When does a Dirac level dive? Critical couplings of the softened and screened field 1/((r + 4)(1 + r))

In the continuum in three dimensions (ħ = c = 1, unit mass), the radial Dirac equations are G′ + κG/r = (1 + E − V)F and F′ − κF/r = (1 − E + V)G. Here V = −ζf, with f = 1/((r + 4)(1 + r)). For κ = −1, 1 and −2, bound the ζ at which the lowest level reaches the lower continuum, E = −1. Errors are relative to that ζ.

Bounds are rounded outwards (lower ones down, upper ones up). Errors come from the printed numbers.

At E = −1, eliminating F leaves the form ∫[(G′ + κG/r)²/(ζf) + (2 − ζf)G²] dr, which is positive until the level dives. Completing the square with any y(r) gives ζ ≥ inf L, where L = (2 + y′ − 2κy/r)/((1 + y²)f). Setting the form to zero for a trial G, with averages in G², gives ζ ≤ (1 + √(1 + PK))/P, with P = ⟨f⟩ and K = ⟨(G′/G + κ/r)²/f⟩. From a simple start, and with coefficients from convex optimization, each step adds the term that does best and can be rounded and proved in interval arithmetic, with near ties going to the shorter formula. A few of the others, picked by rank, are compared with it, using unrounded and uncertified optima. The tables give L at a few radii, the lower bound's error, and the time to round and prove it. Errors are measured from the middle of a validated node count's interval.

Take κ = −1.
1. With y = 0.6, L = (2 + 1.2/r)/(1.36f) ≥ 21.6, tightest at r ≈ 0.59.
2. Adding r/(2 + r) removes 95% of the error. That gain would be 99% as large with e^(−0.5r) and 48% with r/(1 + r²). With y = 0.04 + 2.195r/(2 + r), y′ + 2y/r = 0.08/r + 4.39(3 + r)/(2 + r)² and L ≥ 25.25, tightest at r ≈ 0.23 and 0.93.
3. Adding r/(4 + r²) removes 64% of the error. That gain would be 74% as large with r e^(−0.5r) and 4.0% with r/(0.5 + r). With y = 0.013 + 3.5r/(2 + r) − 1.945r/(4 + r²), y′ + 2y/r = 0.026/r + 7(3 + r)/(2 + r)² − 1.945(12 + r²)/(4 + r²)² and L ≥ 25.362, tightest at r ≈ 0.13 and 0.80.
4. Adding r/√(1 + r²) removes 69% of the error. That gain would be 96% as large with r/(1 + r²) and 51% with e^(−5r). With y = 0.023 + 3.42r/(2 + r) − 1.24r/(4 + r²) − 0.1754r/√(1 + r²), y′ + 2y/r = 0.046/r + 6.84(3 + r)/(2 + r)² − 1.24(12 + r²)/(4 + r²)² − 0.1754(3 + 2r²)/(1 + r²)^(3/2) and L ≥ 25.405, tightest at r ≈ 0.24, 0.73 and 1.7.
A node count gives 25.4243 < ζ < 25.4244.
step | L(0.1) | L(0.34) | L(0.66) | L(1.2) | L(2) | error | time
1 | 46.4 | 23.6 | 21.7 | 25.2 | 34.4 | 15% | 10 ms
2 | 26.00 | 25.31 | 25.32 | 25.35 | 26.77 | 0.69% | 50 ms
3 | 25.396 | 25.497 | 25.381 | 25.431 | 25.420 | 0.25% | 0.1 s
4 | 25.762 | 25.414 | 25.406 | 25.415 | 25.433 | 0.076% | 0.2 s
G = r e^(−1.9r) has P ≈ 0.127038 and K = ⟨1.9²/f⟩ = 31.69, so ζ ≤ 25.519 (0.37%).

Take κ = 1.
1. With y = −0.6, L = (2 + 1.2/r)/(1.36f) ≥ 21.6, tightest at r ≈ 0.60.
2. Adding 1/√r removes 94% of the error. That gain would be 96% as large with 1/(0.2 + r). With y = 1.3 − 1.476/√r, y′ − 2y/r = −2.6/r + 3.69/r^(3/2) and L ≥ 29.96, tightest at r ≈ 0.32 and 0.99.
3. Adding r e^(−r) removes 76% of the error. That gain would be 86% as large with 1/(0.2 + r). With y = 1.77 − 31/(19√r) − 0.758r e^(−r), y′ − 2y/r = −3.54/r + 155/(38r^(3/2)) + 0.758(1 + r)e^(−r) and L ≥ 30.35, tightest at r ≈ 0.39 and 1.6.
A node count gives 30.4754 < ζ < 30.4755.
step | L(0.1) | L(0.35) | L(0.68) | L(1.2) | L(2) | error | time
1 | 46.4 | 23.4 | 21.8 | 25.2 | 34.4 | 29% | 10 ms
2 | 33.87 | 29.98 | 30.16 | 30.14 | 33.86 | 1.7% | 60 ms
3 | 33.53 | 30.36 | 30.36 | 30.37 | 30.48 | 0.41% | 0.1 s
G = r² e^(−2.5r) has P ≈ 0.107401 and K = ⟨(3/r − 2.5)²/f⟩ = 39, so ζ ≤ 30.520 (0.15%).

Take κ = −2.
1. With y = 0.7, L = (2 + 2.8/r)/(1.49f) ≥ 31.8, tightest at r ≈ 0.83.
2. Adding ln(1 + 0.5r) removes 97% of the error. That gain would be 99.7% as large with e^(−0.5r). With y = 0.12 + 1.562 ln(1 + 0.5r), y′ + 4y/r = 0.48/r + 1.562(4 ln(1 + 0.5r)/r + 1/(2 + r)) and L ≥ 35.24, tightest at r ≈ 0.59 and 1.7.
3. Adding r e^(−2r) removes 94% of the error. That gain would be 78% as large with e^(−5r). With y = 0.022 + 1.69 ln(1 + 0.5r) + 0.311r e^(−2r), y′ + 4y/r = 0.088/r + 6.76 ln(1 + 0.5r)/r + 1.69/(2 + r) + 0.311(5 − 2r)e^(−2r) and L ≥ 35.3401, tightest at r ≈ 0.83.
A node count gives 35.34697 < ζ < 35.34698.
step | L(0.3) | L(0.53) | L(0.87) | L(1.4) | L(2) | error | time
1 | 42.5 | 33.9 | 31.9 | 34.8 | 41.1 | 10% | 10 ms
2 | 36.06 | 35.26 | 35.30 | 35.26 | 35.29 | 0.30% | 40 ms
3 | 35.3462 | 35.3445 | 35.3402 | 35.3432 | 35.3531 | 0.019% | 0.1 s
G = r² e^(−2.5r) has P ≈ 0.107401 and K = ⟨2.5²/f⟩ = 255/4 = 63.75, so ζ ≤ 35.393 (0.13%). G = r⁴ e^(−9.3√r) has P ≈ 0.108756 and K = ⟨(2/r − 4.65/√r)²/f⟩ = 62227567/952000 ≈ 65.3651, so ζ ≤ 35.379 (0.091%).

The local and trial bounds alone prove that κ = −1 dives before κ = 1, and prove that κ = 1 dives before κ = −2.